Lattice gas on the ruby lattice, with V₁, V₂, V₃ and V₄

The infinite ruby lattice has sites (−1,−1), (2,−1), (1,1), (3,1), (−1,2), (1,3), repeated with periods (5,0) and (0,5), with metric R² = x² + xy + y². Each site has an occupation n = 0 or 1, and H = Σ V nᵢnⱼ, counting each pair once, with couplings labelled by symmetry class.

class | R² | example | pairs per site
1 | 3 | (2,−1) to (1,1) | 1
2 | 4 | (1,1) to (3,1) | 1
3 | 7 | (4,−1) to (1,1) | 1
4 | 9 | (−2,1) to (1,1) | 1

Bound the least energy per site E₀ at each density θ from 0 to 1/2, for (V₁, V₂, V₃, V₄) = (10, 4, 3, 10), (4, 3, 1, −2), (10, 5, 7, 7) and (4, 1, 3, 4).

With spatial averages θ = ⟨n⟩ and P = ⟨nᵢnⱼ⟩, the energy per site is E = V₁P₁ + V₂P₂ + V₃P₃ + V₄P₄. An inequality that holds in every state of a small cluster can be averaged over all the cluster's symmetry images. That makes it a linear constraint on these moments in any configuration, periodic or not. Below, a, b, c, … are the values on a cluster's sites, in order, and brackets give the classes of their pairs. Coexisting domains of two structures attain the chord between their points (θ, E). Kanamori's method proves a chord to be E₀ by writing E minus the chord as a sum of nonnegative terms.

For (10, 4, 3, 10), E = 10P₁ + 4P₂ + 3P₃ + 10P₄. A search of periodic cells suggests these structures, with moments (θ, P₁, P₂, P₃, P₄):
I: the empty lattice; (0, 0, 0, 0, 0); E = 0
II: particles only at (6,−2), (−1,−1), (1,1), (4,2), (−3,4), (3,6), with periods (10,0), (0,10) (24-site cell); (1/4, 0, 0, 0, 0); E = 0
III: particles only at (−1,−1), (1,1), (2,4), (3,6), with periods (5,0), (−5,10) (12-site cell); (1/3, 0, 0, 1/6, 0); E = 1/2
IV: particles only where 4x + y ≡ 0, 3, 7 mod 10 (12-site cell); (1/2, 1/6, 1/6, 1/6, 1/6); E = 9/2

Chord I–II is exact, as E = 10P₁ + 4P₂ + 3P₃ + 10P₄ ≥ 0.
On the rectangle a (2,−1), b (4,−1), c (1,1), d (3,1) [ac, bd in class 1; ab, cd in 2; ad, bc in 3], the integer N = a+b+c+d has ⟨N⟩ = 4θ and ⟨N²⟩ = 4θ + 4P₁ + 4P₂ + 4P₃, so (N−1)(N−2) ≥ 0 gives L₁ = 1 − 4θ + 2P₁ + 2P₂ + 2P₃ ≥ 0.
Chord II–III is exact, as E − (6θ − 3/2) = (3/2)L₁ + 7P₁ + P₂ + 10P₄ ≥ 0.
On the equilateral triangle a (1,−2), b (−2,1), c (1,1) [all pairs in class 4], (a+b+c−1)(a+b+c−2) ≥ 0 gives L₂ = 1 − 3θ + 3P₄ ≥ 0.
On (1,1), (3,1), (1,3) [all pairs in class 2], (a+b+c−1)(a+b+c−2) ≥ 0 gives L₃ = 1 − 3θ + 3P₂ ≥ 0.
On (−2,1), (1,1), (−1,2) [ac, bc in 1; ab in 4], (a+b+c−1)(a+b+c−2) ≥ 0 gives L₄ = 1 − 3θ + 2P₁ + P₄ ≥ 0.
Chord III–IV is exact, as E − (24θ − 15/2) = (3/2)L₁ + (13/6)L₂ + (1/3)L₃ + (7/2)L₄ ≥ 0.

So at chemical potential μ the ground state has θ = 1/4 for 0 < μ < 6 and θ = 1/3 for 6 < μ < 24. A linear program at fixed θ also bounds E₀, starting from the range that the one-site moment leaves each term alone (Fréchet's inequalities). The table gives its bound at the θ of II, III and IV as larger clusters are admitted, and the worst gap there, relative to the 5/2 by which III beats a random arrangement with the same θ, which has E = 3.

θ | 1/4 | 1/3 | 1/2 | gap
each term alone (Fréchet) | 0 | 0 | 0 | 180%
plus L on ≤ 3 sites | 0 | 0 | 4 | 20%
plus L on ≤ 4 sites | 0 | 1/2 | 9/2 | 0

For (4, 3, 1, −2), E = 4P₁ + 3P₂ + P₃ − 2P₄. The candidates are:
I: θ = 0, E = 0
V: particles only where 4x − y ≡ 2, 14 mod 15 (18-site cell); (1/6, 0, 0, 0, 1/6); E = −1/3
VI: particles only where 4x − y ≡ 1, 2, 13, 14 mod 15 (18-site cell); (1/3, 0, 0, 1/6, 1/3); E = −1/2
VII: particles only where y ≡ 1, 4, 7, 8 mod 10 (12-site cell); (1/2, 0, 1/6, 1/3, 1/2); E = −1/6

On (−2,1), (1,1) [in class 4], L₅ = ⟨a(1−b)⟩ = θ − P₄ ≥ 0.
Chord I–V is exact, as E + 2θ = 2L₅ + 4P₁ + 3P₂ + P₃ ≥ 0.
On a (2,−1), b (4,−1), c (1,1), d (3,1), e (−1,2), f (4,2), g (1,3), k (2,4), add these lines, whose means follow the arrows:
  2b − (c + d + g + k) → −2θ
  ac + df + gk → 3P₁
  2fk + ab + cd + cg + dg → 6P₂
  2fg + ad + bc + dk + eg → 6P₃
  −ae − 3bf → −4P₄
  ck − bg → 0, in a further class 6, with R² = 13
  ek − bk → 0, in a further class 7, with R² = 19
Over 2⁸ states the least sum is −1, so L₆ = 1 − 2θ + 3P₁ + 6P₂ + 6P₃ − 4P₄ ≥ 0.
Chord V–VI is exact, as E − (−θ − 1/6) = (4/3)L₅ + (1/6)L₆ + (7/2)P₁ + 2P₂ ≥ 0.
Chord VI–VII is exact, as E − (2θ − 7/6) = (1/2)L₁ + (2/3)L₃ + 2L₅ + 3P₁ ≥ 0.
So θ = 1/6 for −2 < μ < −1 and θ = 1/3 for −1 < μ < 2. At θ = 1/2 the linear program's bound, with Fréchet's inequalities always kept, drops from −1/6 to −1/3 without L₁ and −1/2 without L₃. No other single L matters there.

For (10, 5, 7, 7), E = 10P₁ + 5P₂ + 7P₃ + 7P₄. The candidates are:
I: θ = 0, E = 0
II: θ = 1/4, E = 0
VIII: particles only at (−1,−1), (1,1), (8,1), (4,2), (2,4), (1,8), with periods (5,5), (−5,10) (18-site cell); (1/3, 0, 1/6, 0, 0); E = 5/6
IX: particles only at (−1,−3), (−3,−1), (−1,−1), (1,1), (3,1), (1,3), (−3,4), (4,4), (3,6), (6,6), with periods (10,0), (0,10) (24-site cell); (5/12, 1/12, 1/4, 0, 1/12); E = 8/3
IV: θ = 1/2, E = 29/6

Chord I–II is exact, as E = 10P₁ + 5P₂ + 7P₃ + 7P₄ ≥ 0.
Chord II–VIII is exact, as E − (10θ − 5/2) = (5/2)L₁ + 5P₁ + 2P₃ + 7P₄ ≥ 0.
Chord VIII–IX is exact, as E − (22θ − 13/2) = (5/2)L₁ + (3/2)L₂ + (5/2)L₄ + 2P₃ ≥ 0.
On a (2,−1), b (4,−1), c (1,1), d (3,1), e (−1,2), f (4,2), g (1,3), k (−1,4), l (2,4), add:
  −2(a + b + c + d + e + f + g + k + l) → −18θ
  ac + bd + ce + df + gk + gl → 6P₁
  ab + ek + fl → 3P₂
  ad + bc + ck + dl + eg + fg → 6P₃
  ae + bf + kl → 3P₄
Over 2⁹ states the least sum is −6, so L₇ = 2 − 6θ + 2P₁ + P₂ + 2P₃ + P₄ ≥ 0.
Chord IX–IV is exact, as E − (26θ − 49/6) = (3/2)L₁ + (7/6)L₂ + (3/2)L₄ + 2L₇ ≥ 0.
So θ = 1/4 for 0 < μ < 10, θ = 1/3 for 10 < μ < 22 and θ = 5/12 for 22 < μ < 26. At θ = 1/2 the linear program's bound drops from 29/6 to 9/2 without L₂, 13/3 without L₄ and 9/2 without L₇. No other single L matters there.

For (4, 1, 3, 4), E = 4P₁ + P₂ + 3P₃ + 4P₄. The candidates are:
I: θ = 0, E = 0
II: θ = 1/4, E = 0
VIII: θ = 1/3, E = 1/6
IX: θ = 5/12, E = 11/12
X: vacancies only at (−1,−3), (4,−3), (−3,−1), (−1,−1), (1,1), (3,1), (1,3), (6,3), (4,4), (6,6), with periods (10,0), (0,10) (24-site cell); (7/12, 1/4, 5/12, 1/6, 1/4); E = 35/12

Chord I–II is exact, as E = 4P₁ + P₂ + 3P₃ + 4P₄ ≥ 0.
Chord II–VIII is exact, as E − (2θ − 1/2) = (1/2)L₁ + 3P₁ + 2P₃ + 4P₄ ≥ 0.
Chord VIII–IX is exact, as E − (9θ − 17/6) = (1/2)L₁ + (5/6)L₂ + (3/2)L₄ + 2P₃ ≥ 0.
On a (1,3), b (3,1), c (2,−1), d (−1,2) [ab in 2; bc, da in 3; cd in 4], one of a = b, b ≠ c, c ≠ d, d ≠ a must fail. Their failure rates obey (2θ − 2P₂) + 2(1 − 2θ + 2P₃) + (1 − 2θ + 2P₄) ≥ 1, or L₈ = 1 − 2θ − P₂ + 2P₃ + P₄ ≥ 0.
Chord IX–X is exact, as E − (12θ − 49/12) = (7/12)L₂ + (3/4)L₄ + (5/4)L₇ + (1/4)L₈ ≥ 0.
So θ = 1/4 for 0 < μ < 2, θ = 1/3 for 2 < μ < 9 and θ = 5/12 for 9 < μ < 12. At θ = 1/3 the linear program's bound drops from 1/6 to 0 without L₁. No other single L matters there.

The searches whose results were kept took 0.5 s.